Building the Kantorovich potential of four electrons on 11 sites of a honeycomb lattice

A finite lattice model has four electrons, at most one per site. Along two unit vectors at 60°, the sites are A (4,0), B (5,0), C (2,1), D (3,1), E (1,2), F (3,2), G (4,2), H (1,3), J (2,3), K (0,4), L (2,4):

      A B
   C D
  E   F G
   H J
  K   L

The softened Coulomb pair energy 200/√(r² + 1) is rounded to w = 141, 100, 89, 71, 63, 55, 53, 49, 43 at squared distances r² = 1, 3, 4, 7, 9, 12, 13, 16, 21. The mean occupations are ρ = A 0.2, B 0.1, C 0.4, D 0.6, E 0.35, F 0.75, G 0.3, H 0.4, J 0.6, K 0.1, L 0.2. A plan is a mixture of configurations (lists of occupied sites) with these means, and V is the least mean repulsion of any plan. No quantum state with these occupations has less.

The pair energies are
    B   C   D   E   F   G   H   J   K   L
A 141 100 141  71 100  89  63  71  49  55
B      71 100  55  89 100  53  63  43  53
C         141 141 100  71 100  89  71  63
D             100 141 100  89 100  63  71
E                  89  63 141 100 100  71
F                     141 100 141  71 100
G                          71 100  55  89
H                             141 141 100
J                                 100 141
K                                      89

Given any potential u on the sites, call a configuration's repulsion minus its sum of u its net energy. If c is the lowest of the 330 net energies, averaging gives V ≥ c + Σ u_i ρ_i. Start from u = 0. The lowest configuration is BCKL, so V ≥ c = 71 + 43 + 53 + 71 + 63 + 89 = 390.

If every lowest configuration has at most k electrons in a set S, but ρ(S) > k, raising u on S by δ gains δ(ρ(S) − k), until a fuller configuration ties. Each step scans many sets for an S with a large gain. It lists the configurations that are lowest, then one that ties with them soonest and its present net energy.
1. S = CDEFHJ has ρ = 3.1 but gets 1 from BCKL. BCJK has 2 there, at 437, so δ = 47. Now u = (0, 0, 47, 47, 47, 47, 0, 47, 47, 0, 0), c = 343, V ≥ 488.7.
2. S = DFGHJ has ρ = 2.65 but gets at most 1 from BCJK, BCKL. BCFH has 2 there, at 513 − 47 − 47 − 47 = 372, so δ = 29. Now u = (0, 0, 47, 76, 47, 76, 29, 76, 76, 0, 0), c = 314, V ≥ 536.55.
3. S = ACDFJL has ρ = 2.75 but gets at most 2 from BCFH, BCGH, BCJK, BDHL. BCFL has 3 there, at 476 − 47 − 76 = 353, so δ = 39. Now u = (39, 0, 86, 115, 47, 115, 29, 76, 115, 0, 39), c = 236, V ≥ 565.8.
4. S = DFG has ρ = 1.65 but gets at most 1 from BCFH, BCFL, BCJK, BDHL. CDGJ has 2 there, at 601 − 86 − 115 − 29 − 115 = 256, so δ = 20. Now u = (39, 0, 86, 135, 47, 135, 49, 76, 115, 0, 39), c = 216, V ≥ 578.8.
5. S = AEFHJK has ρ = 2.4 but gets at most 2 from BCFH, BCFL, BDHL, CDGJ, DEFL, DFHL. ACFJ has 3 there, at 601 − 39 − 86 − 135 − 115 = 226, so δ = 10. Now u = (49, 0, 86, 135, 57, 145, 49, 86, 125, 10, 39), c = 196, V ≥ 582.8.
6. S = CDEFHJ has ρ = 3.1 but gets at most 3 from ACFJ, AEFJ, AEFL, BCFH, DEFL, DFHL. DEFJ has 4 there, at 671 − 135 − 57 − 145 − 125 = 209, so δ = 13. Now u = (49, 0, 99, 148, 70, 158, 49, 99, 138, 10, 39), c = 157, V ≥ 584.1.
7. S = FG has ρ = 1.05 but gets 1 from ACFJ, AEFJ, BCFH, DEFJ, DEFL, DFHL. CFGH has 2 there, at 583 − 99 − 158 − 49 − 99 = 178, so δ = 21. Now u = (49, 0, 99, 148, 70, 179, 70, 99, 138, 10, 39), c = 136, V ≥ 585.15.
8. S = K has ρ = 0.1 but gets none from ACFJ, AEFJ, BCFH, CFGH, DEFJ, DEFL, DFHL. DFJK has 1 there, at 616 − 148 − 179 − 138 − 10 = 141, so δ = 5. Now u = (49, 0, 99, 148, 70, 179, 70, 99, 138, 15, 39), c = 136, V ≥ 585.65.
9. S = CEHJKL has ρ = 2.05 but gets 2 from ACFJ, AEFJ, BCFH, CFGH, DEFJ, DEFL, DFHL, DFJK. CFJK has 3 there, at 572 − 99 − 179 − 138 − 15 = 141, so δ = 5. Now u = (49, 0, 104, 148, 75, 179, 70, 104, 143, 20, 44), c = 126, V ≥ 585.9.
10. S = ABCDEGHJKL has ρ = 3.25 but gets 3 from ACFJ, AEFJ, BCFH, CFGH, CFJK, DEFJ, DEFL, DFHL, DFJK. DEGJ has 4 there, at 563 − 148 − 75 − 70 − 143 = 127, so δ = 1. Now u = (50, 1, 105, 149, 76, 179, 71, 105, 144, 21, 45), c = 123, V ≥ 586.15.
11. S = ACDEHK has ρ = 2.05 but gets 2 from ACFJ, AEFJ, BCFH, CFGH, CFJK, DEFJ, DEFL, DEGJ, DFHL, DFJK. ACFH has 3 there, at 563 − 50 − 105 − 179 − 105 = 124, so δ = 1. Now u = (51, 1, 106, 150, 77, 179, 71, 106, 144, 22, 45), c = 121, V ≥ 586.2.

The lowest configurations can now be mixed into ρ, and such a plan attains the bound:
probability | configuration | repulsion | sum of u
0.25 | DEGJ | 100 + 100 + 100 + 63 + 100 + 100 = 563 | 442
0.2 | DFHL | 141 + 89 + 71 + 100 + 100 + 100 = 601 | 480
0.15 | ACFJ | 100 + 100 + 71 + 100 + 89 + 141 = 601 | 480
0.1 | BCFH | 71 + 89 + 53 + 100 + 100 + 100 = 513 | 392
0.1 | DEFJ | 100 + 141 + 100 + 89 + 100 + 141 = 671 | 550
0.05 | ACFH | 100 + 100 + 63 + 100 + 100 + 100 = 563 | 442
0.05 | CFGH | 100 + 71 + 100 + 141 + 100 + 71 = 583 | 462
0.05 | CFJK | 100 + 89 + 71 + 141 + 71 + 100 = 572 | 451
0.05 | DFJK | 141 + 100 + 63 + 141 + 71 + 100 = 616 | 495
Hence V = 0.25·563 + 0.2·601 + 0.15·601 + 0.1·513 + 0.1·671 + 0.05·563 + 0.05·583 + 0.05·572 + 0.05·616 = 586.2, which is 151.25 below the mean field, Σ_{i<j} w_ij ρ_i ρ_j ≈ 737.45. Relative to that 151.25, the gap was 130% initially, 13% after step 3, 1.4% after step 6, 0.20% after step 9 and 0.033% after step 10.

Since c doesn't depend on ρ, the same u is a tangent bound for every other density:
charge moved | tangent bound | exact | an optimal plan
0.05 from K to J | 586.2 + 0.05·122 = 592.3 | 592.75 | 0.2 ACFJ + 0.2 DEGJ + 0.2 DFHL + 0.15 DEFJ + 0.1 BCFH + 0.05 CFGH + 0.05 CFJK + 0.05 DGHJ
0.15 from D to G | 586.2 − 0.15·79 = 574.35 | 575.05 | 0.2 CFGH + 0.2 DEGJ + 0.2 DFHL + 0.15 AEFJ + 0.1 BCFJ + 0.05 ACFJ + 0.05 CFJK + 0.05 DGJK
0.4 from H to B | 586.2 − 0.4·105 = 544.2 | 561.15 | 0.25 DEGJ + 0.2 ACFL + 0.2 BCFJ + 0.15 BDFJ + 0.1 BDFK + 0.05 BDEF + 0.05 DEFG
0.45 from J to B | 586.2 − 0.45·143 = 521.85 | 539.15 | 0.25 BDFH + 0.15 ACFL + 0.15 BCFH + 0.15 DEGJ + 0.1 BDEF + 0.05 AEFG + 0.05 BCFK + 0.05 CDGK + 0.05 DEGL